Weighted clusters for the spin-1/2 Heisenberg model in a field on the J₁–J₂ square lattice, J = (1, 0.8), h = 2.5

Spins 1/2 sit on the infinite J₁–J₂ square lattice. Its 2D cell has one site (A), and A(1,0) is A shifted by (1,0) cells. Each cell's four bonds form two symmetry classes:
class 1, J₁ = 1: A–A(1,0), A–A(0,1) (first neighbours, making a connected net)
class 2, J₂ = 0.8: A–A(1,1), A–A(1,−1) (second neighbours, making separate nets)
H = Σ J Sᵢ·Sⱼ − h Σ Sᶻᵢ counts each bond once, with h = 2.5 and ħ = 1. Bound the ground-state energy per site, e.

Bounds are rounded outwards (lower ones down, upper ones up). Unless stated otherwise, gaps and percentages come from the printed numbers.

Let c₁, c₂ be the means of ⟨S·S⟩ over each class and m that of ⟨Sᶻ⟩ over the sites. Then e = 2c₁ + 1.6 c₂ − 2.5 m. Let each bond take the field (25/72)|J| from each end. One bond splits by its total Sᶻ, with levels −0.75, 0.25, −7/72, 43/72 in class 1; −0.6, 0.2, −7/90, 43/90 in class 2. Term by term, e ≥ −2 × 0.75 − 2 × 0.6 = −2.7000.

Any state bounds e from above. These repeat a unit along the given cell vectors, perhaps with commuting or disjoint gates on top, so that interval arithmetic can evaluate them on the infinite lattice.
optimized unit | repeated by | e ≤
two unentangled spins | (1,0) (0,2) | −0.7004
two spins with 8 commuting gates exp(−iθSᶻSᶻ), one a bond, in local axes | (1,0) (0,2) | −0.7795
one 16-site cluster | (4,0) (1,4) | −0.7656
one 16-site cluster joined by four 4-site gates | (3,2) (2,−4) | −0.7882

For Anderson's cluster bound, spread one cell's total couplings, 2 for c₁, 1.6 for c₂ and −2.5 for m, over the matching terms in a cluster, to make an operator W. Averaged over its symmetry copies, ⟨W⟩ = e in the ground state, so e ≥ λ for its lowest eigenvalue λ. The weights can be tuned, and other terms added with weights that cancel over equivalent places, since neither changes that average. These are six of 50 clusters tried with tuned weights, each the best trade-off of bound and simplicity in its size range, except V, picked as a weaker contrast:
I, a tetrahedron with one of its twelve neighbours: A, A(1,0), A(0,−1), A(1,−1), A(−1,−2)
II, a tetrahedron with three of its twelve neighbours: A, A(1,0), A(0,−1), A(1,−1), A(−1,−2), A(−1,−1), A(0,−2)
III, A with its eight neighbours: A, A(1,0), A(−1,0), A(0,1), A(0,−1), A(1,1), A(1,−1), A(−1,1), A(−1,−1)
IV, a class-1 bond with its ten neighbours: A, A(1,0), A(−1,0), A(2,0), A(0,1), A(0,−1), A(1,1), A(1,−1), A(−1,1), A(−1,−1), A(2,1), A(2,−1)
V, a class-2 square with eight of its 17 neighbours: A, A(1,1), A(2,0), A(1,−1), A(0,1), A(0,−1), A(2,1), A(2,−1), A(−1,0), A(3,0), A(1,2), A(1,−2)
VI, a class-2 bond with its twelve neighbours: A, A(1,1), A(1,0), A(0,1), A(−1,−1), A(2,2), A(−1,0), A(0,−1), A(2,1), A(1,2), A(2,0), A(1,−1), A(−1,1), A(0,2)

The table has certified lower bounds on e, with the number of free weights in brackets. The gap is from a row's best bound to the best trial state's energy, relative to that energy's magnitude, 0.7882.
cluster | sites | bonds by class | equal weights | tuned weights | added pair terms | added three-site terms | gap | seconds
I | 5 | 4+3 | −1.1834 | −1.0605 (6) | −1.0573 (12) | −1.0571 (20) | 34% | 0.1
II | 7 | 8+6 | −1.0653 | −0.9552 (5) | −0.9467 (11) | −0.9390 (26) | 19% | 0.8
III | 9 | 12+8 | −1.1363 | −0.8953 (4) | −0.8873 (10) | −0.8775 (31) | 11% | 2
IV | 12 | 17+12 | −1.0661 | −0.8761 (10) | −0.8636 (38) | −0.8531 (182)* | 8.2% | 46
V | 12 | 12+12 | −1.0274 | −1.0012 (4) | −0.9545 (14) | −0.9284 (56) | 18% | 8
VI | 14 | 20+16 | −0.9686 | −0.8613 (14) | −0.8490 (54) | not run | 7.7% | 22
A * marks a search that stopped early. On VI, tuned weights close 59% of the gap from −0.9686 and added pair terms 6.8%. The 9 sites of III beat the 12 of V by 0.0509.

Number the sites of VI from 1 to 14. Each row's terms share its weight evenly.
for | terms | equal weight | mean in a ground state of that W | tuned weight
c₁ | 1–3, 1–4, 2–3, 2–4 | 0.4 | −0.067 | 0.778
c₁ | 1–7, 1–8, 2–9, 2–10 | 0.4 | −0.042 | 0.528
c₁ | 3–11, 3–12, 4–13, 4–14 | 0.4 | 0.042 | 0.297
c₁ | 5–7, 5–8, 6–9, 6–10 | 0.4 | 0.063 | 0.166
c₁ | 7–13, 8–12, 9–11, 10–14 | 0.4 | 0.015 | 0.231
c₂ | 1–2 | 0.1 | −0.237 | 0.306
c₂ | 1–5, 2–6 | 0.2 | −0.242 | 0.24
c₂ | 1–12, 1–13, 2–11, 2–14 | 0.4 | −0.363 | 0.566
c₂ | 3–4 | 0.1 | −0.227 | 0.105
c₂ | 3–8, 3–9, 4–7, 4–10 | 0.4 | −0.298 | 0.235
c₂ | 7–8, 9–10 | 0.2 | −0.351 | 0.063
c₂ | 11–12, 13–14 | 0.2 | −0.038 | 0.085
m | 1, 2 | −5/14 | −0.110 | −1.076
m | 3, 4 | −5/14 | 0.160 | −0.477
m | 5, 6 | −5/14 | 0.445 | −0.13
m | 7, 8, 9, 10 | −5/7 | 0.170 | −0.374
m | 11, 12, 13, 14 | −5/7 | 0.333 | −0.443
Equal weights let m be −0.110 on site 1 but 0.445 on the equivalent site 5. Tuning gives these two terms the weights −0.54 and −0.065, and both means become 0.188 in a mixture of the tuned W's lowest states. For total Sᶻ = 0, 1, 2, 3, 4, W's lowest levels are −0.8041, −0.8409, −0.8613, −0.8612, −0.8476, and no other sector goes below the least of them. With these rounded weights, interval Cholesky factorization proves W ≥ −0.8614, so e ≥ −0.8614. The table's −0.8613 comes from a separate certificate, with the weights tuned to seven decimals.

That optimum still tells apart operators that the lattice makes equivalent. Added terms equalize the sets (a), (b) and (c) in turn, each the best of up to four tried, using ten of the 40 further free weights.
set | added terms | mean just before its turn | weight
(a) | SˣSˣ + SʸSʸ on 1–11, 1–14, 2–12, 2–13 | 0.163 | −0.088
(a) | SˣSˣ + SʸSʸ on 3–7, 3–10, 4–8, 4–9 | 0.174 | −0.024
(a) | SˣSˣ + SʸSʸ on 5–12, 5–13, 6–11, 6–14 | 0.202 | 0.112
(b) | Sᶻ₁Sᶻ₃, Sᶻ₁Sᶻ₄, Sᶻ₂Sᶻ₃, Sᶻ₂Sᶻ₄ | 0.018 | 0.193
(b) | Sᶻ₂Sᶻ₉, Sᶻ₂Sᶻ₁₀, Sᶻ₁Sᶻ₇, Sᶻ₁Sᶻ₈ | 0.023 | 0.249
(b) | Sᶻ₃Sᶻ₁₁, Sᶻ₄Sᶻ₁₄, Sᶻ₃Sᶻ₁₂, Sᶻ₄Sᶻ₁₃ | 0.013 | −0.153
(b) | Sᶻ₅Sᶻ₇, Sᶻ₅Sᶻ₈, Sᶻ₆Sᶻ₉, Sᶻ₆Sᶻ₁₀ | 0.003 | −0.09
(b) | Sᶻ₇Sᶻ₁₃, Sᶻ₈Sᶻ₁₂, Sᶻ₉Sᶻ₁₁, Sᶻ₁₀Sᶻ₁₄ | 0.004 | −0.199
(c) | Sᶻ₁Sᶻ₉, Sᶻ₁Sᶻ₁₀, Sᶻ₂Sᶻ₇, Sᶻ₂Sᶻ₈ | 0.059 | 0.197
(c) | Sᶻ₃Sᶻ₆, Sᶻ₄Sᶻ₆, Sᶻ₃Sᶻ₅, Sᶻ₄Sᶻ₅ | 0.044 | −0.046
(c) | Sᶻ₄Sᶻ₁₁, Sᶻ₄Sᶻ₁₂, Sᶻ₃Sᶻ₁₃, Sᶻ₃Sᶻ₁₄ | 0.049 | −0.043
(c) | Sᶻ₇Sᶻ₁₂, Sᶻ₁₀Sᶻ₁₁, Sᶻ₈Sᶻ₁₃, Sᶻ₉Sᶻ₁₄ | 0.044 | −0.036
(c) | Sᶻ₇Sᶻ₁₄, Sᶻ₈Sᶻ₁₁, Sᶻ₉Sᶻ₁₂, Sᶻ₁₀Sᶻ₁₃ | 0.036 | −0.072
The 17 earlier weights are now 0.72, 0.498, 0.298, 0.199, 0.285, 0.303, 0.281, 0.543, 0.111, 0.247, 0.064, 0.051, −1.199, −0.468, −0.122, −0.406, −0.305. With this rounding, W ≥ −0.8548, so e ≥ −0.8548, a gain of 0.0066. With unrounded weights, the three steps bring 28%, 35% and 37% of the gain. The table's −0.8490 comes from a separate certificate, with all 54 free weights tuned to seven decimals.

The best lower bound is the table's entry for VI with added pair terms, whose certificate isn't printed. So −0.8490 ≤ e ≤ −0.7882, which is 0.0878 to 0.1486 below the unentangled state's −0.7004. Diagonalizing 16 sites with periods (4,0) (0,4) gives an uncertified −0.8310.
uncertified mean | optimum of cluster VI | best trial state | difference × coefficient in e
c₁ | −0.0061 | 0.0031 | 0.0184
c₂ | −0.2258 | −0.1809 | 0.0718
m | 0.1901 | 0.2020 | −0.0298
The last column adds up to 0.0604, which differs from cluster VI's gap of 0.0608 owing to rounding.

Retuning cluster IV, without added terms, at other values of h gives these bounds, beside its uncertified means:
h | e ≥ | c₁ | c₂ | m
1 | −0.6771 | −0.05 | −0.32 | 0.08
1.5 | −0.7242 | −0.03 | −0.30 | 0.11
2 | −0.7917 | −0.01 | −0.28 | 0.16
3 | −0.9782 | 0.02 | −0.20 | 0.23
3.5 | −1.1041 | 0.05 | −0.15 | 0.27
4.5 | −1.4250 | 0.09 | −0.07 | 0.33
Used as a trial state at another h, the original ground state has energy e + (−m)(h − 2.5), which can't be below that row's bound. Since e ≤ −0.7882, h = 3.5 gives m ≤ (−1.1041 + 0.7882)/(−1) ≤ 0.316 and h = 1 gives m ≥ (−0.6771 + 0.7882)/1.5 ≥ 0.074.